Exact dimer ground states of a spin-(½, ½, 3/2) chain with one dimer and a lone spin per cell

Each cell n ∈ ℤ has spins aₙ, bₙ and cₙ of lengths ½, ½ and 3/2 (ħ = 1), in that order. With Tₙ = aₙ + bₙ,

H = D + λV, D = Σₙ 0.5 Tₙ², V = Σₙ [bₙ·Tₙ₊₁ − cₙ·Tₙ].

Singlets on these dimers have energy 0. Bracket the range −λ₋ ≤ λ ≤ λ₊ in which no state is lower.

Bounds are rounded outwards (lower ones down, upper ones up), but values after ≈ are rounded to the nearest. Percentages come from the printed bounds.

If C is a spin, or a sum of spins, outside a dimer of total spin T, and has length at most ℓ, then −r T²/2 ≤ C·T ≤ ℓ T²/2, with r = 1 for ℓ = ½ and ℓ + 1 otherwise, the triplet being the worst case. H ≥ 0 as long as each dimer's term in D pays for its terms in λV.

For λ > 0, the terms of V, grouped by dimer, obey bₙ₋₁·Tₙ − cₙ·Tₙ ≥ −(1 + 3/2) Tₙ²/2, so λ₊ ≥ 2/5. H is also the sum of the translates of

0.5 T₂² + λ[b₁·T₂ − c₂·T₂],

which on b₁…c₂ first turns negative at |λ| = 0.4343 for total spin ½, 0.4343 for 3/2, 0.4343 for 5/2 and 0.4343 for 7/2 (and no sooner for any other), so λ₊ ≥ 0.434.

Any state with ⟨λV⟩ < 0 wins once |λ| > ⟨D⟩/|⟨V⟩|. Trial states that gained little or nothing are left out. As a product state that repeats every two cells, point a₁, b₁, c₁ up and a₂, b₂, c₂ down. Per cell this has ⟨D⟩ = 1 and ⟨V⟩ = −2, so λ₊ ≤ 1/2. The best state of a finite run, with singlets and unpolarized lone spins elsewhere, gives λ₊ ≤ 0.4783 on a₁…c₃ (total spin 5/2). Matrix-product states of bond dimension χ give λ₊ ≤ 0.9365/2.0807 ≤ 0.4501 (χ = 4), 0.8445/1.9011 ≤ 0.4443 (χ = 8) and 0.8303/1.8720 ≤ 0.4436 (χ = 16). Sharing each term among its copies in a cluster, equally or optimally, gives these lower bounds on λ₊:

best cluster tried of each length | equal shares | optimized | short of 0.4436 by | time
b₁…c₂ | 0.4342 | 0.4342 | 2.1% | 0.03 s
b₁…a₃ | 0.4342 | 0.4342 | 2.1% | 0.04 s
a₁…a₃ | 0.398 | 0.4342 | 2.1% | 0.07 s
b₁…c₃ | 0.4342 | 0.4366 | 1.6% | 0.2 s
a₁…c₃ | 0.412 | 0.4375 | 1.4% | 1 s
a₁…a₄ | 0.412 | 0.4375 | 1.4% | 5 s

So 0.4375 ≤ λ₊ ≤ 0.4436. The lower bound comes from the row a₁…c₃, and the upper from the state with χ = 16, by separate certificates that are not printed.

For λ < 0, the terms of −V, grouped by dimer, obey cₙ·Tₙ − bₙ₋₁·Tₙ ≥ −(5/2 + 1/2) Tₙ²/2, so λ₋ ≥ 1/3.

As a product state that repeats every cell, couple c₁ with a₁ to total spin 1, pointing up, so that ⟨a₁·c₁⟩ = −5/4, ⟨cᶻ₁⟩ = 5/4 and ⟨aᶻ₁⟩ = −1/4; point b₁ down. Per cell this has ⟨D⟩ = 7/8 and ⟨V⟩ = 9/4, so λ₋ ≤ 7/18 ≈ 0.3889. Finite runs give λ₋ ≤ 0.3678 on a₁…c₂ (total spin 1) and 0.3606 on a₁…c₃ (3/2). Matrix-product states give λ₋ ≤ 0.8018/2.2630 ≤ 0.3544 (χ = 8) and 0.7403/2.0945 ≤ 0.3535 (χ = 16). Clusters give these lower bounds on λ₋:

best cluster tried of each length | equal shares | optimized | short of 0.3535 by | time
b₁…c₂ | 0.333 | 0.333 | 5.8% | 0.02 s
a₁…c₂ | 0.332 | 0.3474 | 1.7% | 0.04 s
a₁…a₃ | 0.332 | 0.3474 | 1.7% | 0.05 s
b₁…c₃ | 0.333 | 0.3474 | 1.7% | 0.2 s
a₁…c₃ | 0.339 | 0.3501 | 0.96% | 0.9 s
a₁…a₄ | 0.339 | 0.3501 | 0.96% | 4 s

So 0.3501 ≤ λ₋ ≤ 0.3535. The lower bound comes from the row a₁…c₃, and the upper from the state with χ = 16, by separate certificates that are not printed.